Three Coulomb attractions of strengths 1, 1 and 3 between masses 3, 3 and 4

In the 3D continuum (ħ = 1), three particles with masses 3, 3 and 4 have
H = p₁²/6 + p₂²/6 + p₃²/8 − 1/r₁₂ − 1/r₁₃ − 3/r₂₃.
E is the bottom of the spectrum at zero total momentum, with no exchange symmetry imposed.

Final and intermediate bounds are rounded outwards (lower ones down, upper ones up), with their coefficients rounded in the safe direction and the minima after the result to the nearest. Gaps come from the printed bounds.

1. Pairs. If the momentum k is conjugate to a separation r, then ak² − g/r is a hydrogen atom, so at least −g²/(4a). A sum of such terms is at least the sum of their minima. If each particle splits its kinetic energy equally among its pairs, they get a = 1/6, 7/48, 7/48, and E ≥ −(1/(1/6) + 1/(7/48) + 9/(7/48))/4 = −261/14 ≥ −18.643.

2. Pairs at zero total momentum. Each of these momenta is conjugate to its pair's separation, and is squared using p₁ + p₂ + p₃ = 0:
k₁₂ = 0.8p₁ − p₂/5, k₁₂² = 0.8p₁² + p₂²/5 − 0.16p₃²
k₁₃ = 0.8p₁ − p₃/5, k₁₃² = 0.8p₁² − 0.16p₂² + p₃²/5
k₂₃ = 0.57p₂ − 0.43p₃, k₂₃² = −0.2451p₁² + 0.57p₂² + 0.43p₃²
The kinetic energy is at least 0.149k₁₂² + 0.144k₁₃² + 0.279k₂₃², term by term:
p₁²: 0.8·0.149 + 0.8·0.144 − 0.2451·0.279 ≤ 1/6
p₂²: 0.2·0.149 − 0.16·0.144 + 0.57·0.279 ≤ 1/6
p₃²: −0.16·0.149 + 0.2·0.144 + 0.43·0.279 ≤ 1/8
So E ≥ −(1/0.149 + 1/0.144 + 9/0.279)/4 ≥ −11.479.

3. Local energy. The positive ψ = exp(−3r₁₂/2 − 12r₁₃/7 − 36r₂₃/7) cancels every 1/r, and by Barta's inequality E is at least the least value of
Hψ/ψ = −3/4 − 6/7 − 54/7 − (6/7)·cos θ₁ − (18/7)·cos θ₂ − (108/49)·cos θ₃,
where θᵢ is the triangle's angle at i. With unit vectors eᵢ along the opposite sides, taken round the triangle, Σ wᵢ cos θᵢ = w₁w₂w₃(Σ 1/wᵢ² − |Σ eᵢ/wᵢ|²)/2. Here that vector's length is at least 7/6 − 7/18 − 49/108 ≥ 0, so the cosine terms are largest on a line with particle 1 in the middle, where they give 18/7 + 108/49 − 6/7 = 192/49. So E ≥ −13.240.

4. A trial state. Any state's mean energy bounds E from above. Put r₁₂ = x + y, r₁₃ = x + z, r₂₃ = y + z, with volume r₁₂r₁₃r₂₃ dx dy dz. For the weight exp(−αx − βy − γz), let Π = αβγ. In units of 1/Π³, the overlap (the integral of 1) is 2(α + β + γ)(αβ + αγ + βγ) − 4Π, and the integral of 1/r₁₂ is 2α²β² + (α + β + γ)Π. By parts, ψ = e^(−F) has ⟨p²⟩ = ⟨∇²F⟩/2. Take ψ = exp(−3r₁₂/2 − 2r₁₃ − 9r₂₃/2).
ψ² has (α, β, γ) = (7, 12, 13), Π = 1092 and overlap 2·32·331 − 4·1092 = 16816. 1/r₁₂ gives 2·84² + 34944 = 49056, 1/r₁₃ gives 2·91² + 34944 = 51506 and 1/r₂₃ gives 2·156² + 34944 = 83616.
Then p₁² gives (3/2)·49056 + 2·51506 = 176596, p₂² gives (3/2)·49056 + (9/2)·83616 = 449856 and p₃² gives 2·51506 + (9/2)·83616 = 479284. The kinetic energy is (1/6)·176596 + (1/6)·449856 + (1/8)·479284 = 985915/6 and the net attraction is 49056 + 51506 + 3·83616 = 351410.
Multiplying the exponents by λ gives ⟨H⟩ ≤ 9.77160λ² − 20.8973λ. At λ ≈ 1.069, E ≤ −20.8973²/(4·9.77160) ≤ −11.172.

Result: −11.479 ≤ E ≤ −11.172. Relative to the trial state's total binding, 11.172, the gaps are 66.9% (equal shares), 2.7% (tuned shares) and 18.5% (local energy). A large basis gives −11.191 (uncertified), 0.288 above the lower bound and 0.019 below the upper.

In the trial state at λ = 1.069, ⟨p₁²⟩ ≈ 12.0009, ⟨p₂²⟩ ≈ 30.5708 and ⟨p₃²⟩ ≈ 32.5706. The pair terms of step 2 then average:
12: 0.149·10.5036 − 3.11851 ≈ −1.553, against the minimum −1.678
13: 0.144·11.2235 − 3.27426 ≈ −1.658, against the minimum −1.736
23: 0.279·28.4893 − 3·5.31550 ≈ −7.998, against the minimum −8.065

Second case. Three particles with masses 3, 3 and 4 have
H = p₁²/6 + p₂²/6 + p₃²/8 − 1/r₁₂ − 3/r₁₃ − 3/r₂₃.

1. Pairs. If each particle splits its kinetic energy equally among its pairs, they get a = 1/6, 7/48, 7/48, and E ≥ −(1/(1/6) + 2·9/(7/48))/4 = −453/14 ≥ −32.36.

2. Pairs at zero total momentum.
k₁₂ = p₁/2 − p₂/2, k₁₂² = p₁²/2 + p₂²/2 − p₃²/4
k₁₃ = 0.7p₁ − 0.3p₃, k₁₃² = 0.7p₁² − 0.21p₂² + 0.3p₃²
k₂₃ = 0.7p₂ − 0.3p₃, k₂₃² = −0.21p₁² + 0.7p₂² + 0.3p₃²
The kinetic energy is at least 0.0919k₁₂² + 0.246k₁₃² + 0.246k₂₃², term by term:
p₁²: (1/2)·0.0919 + 0.7·0.246 − 0.21·0.246 ≤ 1/6
p₂²: (1/2)·0.0919 − 0.21·0.246 + 0.7·0.246 ≤ 1/6
p₃²: −(1/4)·0.0919 + 0.3·0.246 + 0.3·0.246 ≤ 1/8
So E ≥ −(1/0.0919 + 2·9/0.246)/4 ≥ −21.02.

3. Local energy. The positive ψ = exp(−3r₁₂/2 − 36r₁₃/7 − 36r₂₃/7) cancels every 1/r, and by Barta's inequality E is at least the least value of
Hψ/ψ = −3/4 − 54/7 − 54/7 − (18/7)·cos θ₁ − (18/7)·cos θ₂ − (324/49)·cos θ₃,
where θᵢ is the triangle's angle at i. Dropping the square leaves ((324/49)·(18/7)/(18/7) + (324/49)·(18/7)/(18/7) + (18/7)·(18/7)/(324/49))/2 = 697/98. So E ≥ −23.30.

4. A trial state. Take ψ = exp(−r₁₂/2 − r₁₃ − r₂₃).
ψ² has (α, β, γ) = (3, 3, 4), Π = 36 and overlap 2·10·33 − 4·36 = 516. 1/r₁₂ gives 2·9² + 360 = 522, 1/r₁₃ gives 2·12² + 360 = 648 and 1/r₂₃ gives 2·12² + 360 = 648.
Then p₁² gives (1/2)·522 + 648 = 909, p₂² gives (1/2)·522 + 648 = 909 and p₃² gives 648 + 648 = 1296. The kinetic energy is (1/6)·909 + (1/6)·909 + (1/8)·1296 = 465 and the net attraction is 522 + 3·648 + 3·648 = 4410.
Multiplying the exponents by λ gives ⟨H⟩ ≤ 0.90117λ² − 8.5465λ. At λ ≈ 4.742, E ≤ −8.5465²/(4·0.90117) ≤ −20.26.

Result: −21.02 ≤ E ≤ −20.26. Relative to the trial state's total binding, 20.26, the gaps are 59.7% (equal shares), 3.8% (tuned shares) and 15.0% (local energy). A large basis gives −20.31 (uncertified).

In the trial state at λ = 4.742, ⟨p₁²⟩ ≈ 39.613, ⟨p₂²⟩ ≈ 39.613 and ⟨p₃²⟩ ≈ 56.478. The pair terms of step 2 then average:
12: 0.0919·25.494 − 4.7971 ≈ −2.45, against the minimum −2.72
13: 0.246·36.354 − 3·5.9551 ≈ −8.92, against the minimum −9.15
23: 0.246·36.354 − 3·5.9551 ≈ −8.92, against the minimum −9.15

Third case. Three particles with masses 3, 3 and 4 have
H = p₁²/6 + p₂²/6 + p₃²/8 − 1/r₁₂ − 3/r₁₃ − 6/r₂₃.

1. Pairs. If each particle splits its kinetic energy equally among its pairs, they get a = 1/6, 7/48, 7/48, and E ≥ −(1/(1/6) + 9/(7/48) + 36/(7/48))/4 = −1101/14 ≥ −78.65.

2. Pairs at zero total momentum.
k₁₂ = 3p₁/4 − p₂/4, k₁₂² = 3p₁²/4 + p₂²/4 − 3p₃²/16
k₁₃ = 0.8p₁ − p₃/5, k₁₃² = 0.8p₁² − 0.16p₂² + p₃²/5
k₂₃ = 0.65p₂ − 0.35p₃, k₂₃² = −0.2275p₁² + 0.65p₂² + 0.35p₃²
The kinetic energy is at least 0.0795k₁₂² + 0.212k₁₃² + 0.278k₂₃², term by term:
p₁²: (3/4)·0.0795 + 0.8·0.212 − 0.2275·0.278 ≤ 1/6
p₂²: (1/4)·0.0795 − 0.16·0.212 + 0.65·0.278 ≤ 1/6
p₃²: −(3/16)·0.0795 + 0.2·0.212 + 0.35·0.278 ≤ 1/8
So E ≥ −(1/0.0795 + 9/0.212 + 36/0.278)/4 ≥ −46.14.

3. Local energy. The positive ψ = exp(−3r₁₂/2 − 36r₁₃/7 − 72r₂₃/7) cancels every 1/r, and by Barta's inequality E is at least the least value of
Hψ/ψ = −3/4 − 54/7 − 216/7 − (18/7)·cos θ₁ − (36/7)·cos θ₂ − (648/49)·cos θ₃,
where θᵢ is the triangle's angle at i. With unit vectors eᵢ along the opposite sides, taken round the triangle, Σ wᵢ cos θᵢ = w₁w₂w₃(Σ 1/wᵢ² − |Σ eᵢ/wᵢ|²)/2. Here that vector's length is at least 7/18 − 49/648 − 7/36 ≥ 0, so the cosine terms are largest on a line with particle 1 in the middle, where they give 648/49 + 36/7 − 18/7 = 774/49. So E ≥ −55.12.

4. A trial state. Take ψ = exp(−r₁₂/2 − r₁₃ − 2r₂₃).
ψ² has (α, β, γ) = (3, 5, 6), Π = 90 and overlap 2·14·63 − 4·90 = 1404. 1/r₁₂ gives 2·15² + 1260 = 1710, 1/r₁₃ gives 2·18² + 1260 = 1908 and 1/r₂₃ gives 2·30² + 1260 = 3060.
Then p₁² gives (1/2)·1710 + 1908 = 2763, p₂² gives (1/2)·1710 + 2·3060 = 6975 and p₃² gives 1908 + 2·3060 = 8028. The kinetic energy is (1/6)·2763 + (1/6)·6975 + (1/8)·8028 = 5253/2 and the net attraction is 1710 + 3·1908 + 6·3060 = 25794.
Multiplying the exponents by λ gives ⟨H⟩ ≤ 1.8708λ² − 18.371λ. At λ ≈ 4.910, E ≤ −18.371²/(4·1.8708) ≤ −45.10.

Result: −46.14 ≤ E ≤ −45.10. Relative to the trial state's total binding, 45.10, the gaps are 74.4% (equal shares), 2.3% (tuned shares) and 22.2% (local energy). A large basis gives −45.20 (uncertified).

In the trial state at λ = 4.910, ⟨p₁²⟩ ≈ 47.444, ⟨p₂²⟩ ≈ 119.77 and ⟨p₃²⟩ ≈ 137.85. The pair terms of step 2 then average:
12: 0.0795·39.679 − 5.9801 ≈ −2.83, against the minimum −3.14
13: 0.212·46.362 − 3·6.6726 ≈ −10.19, against the minimum −10.61
23: 0.278·115.30 − 6·10.701 ≈ −32.15, against the minimum −32.37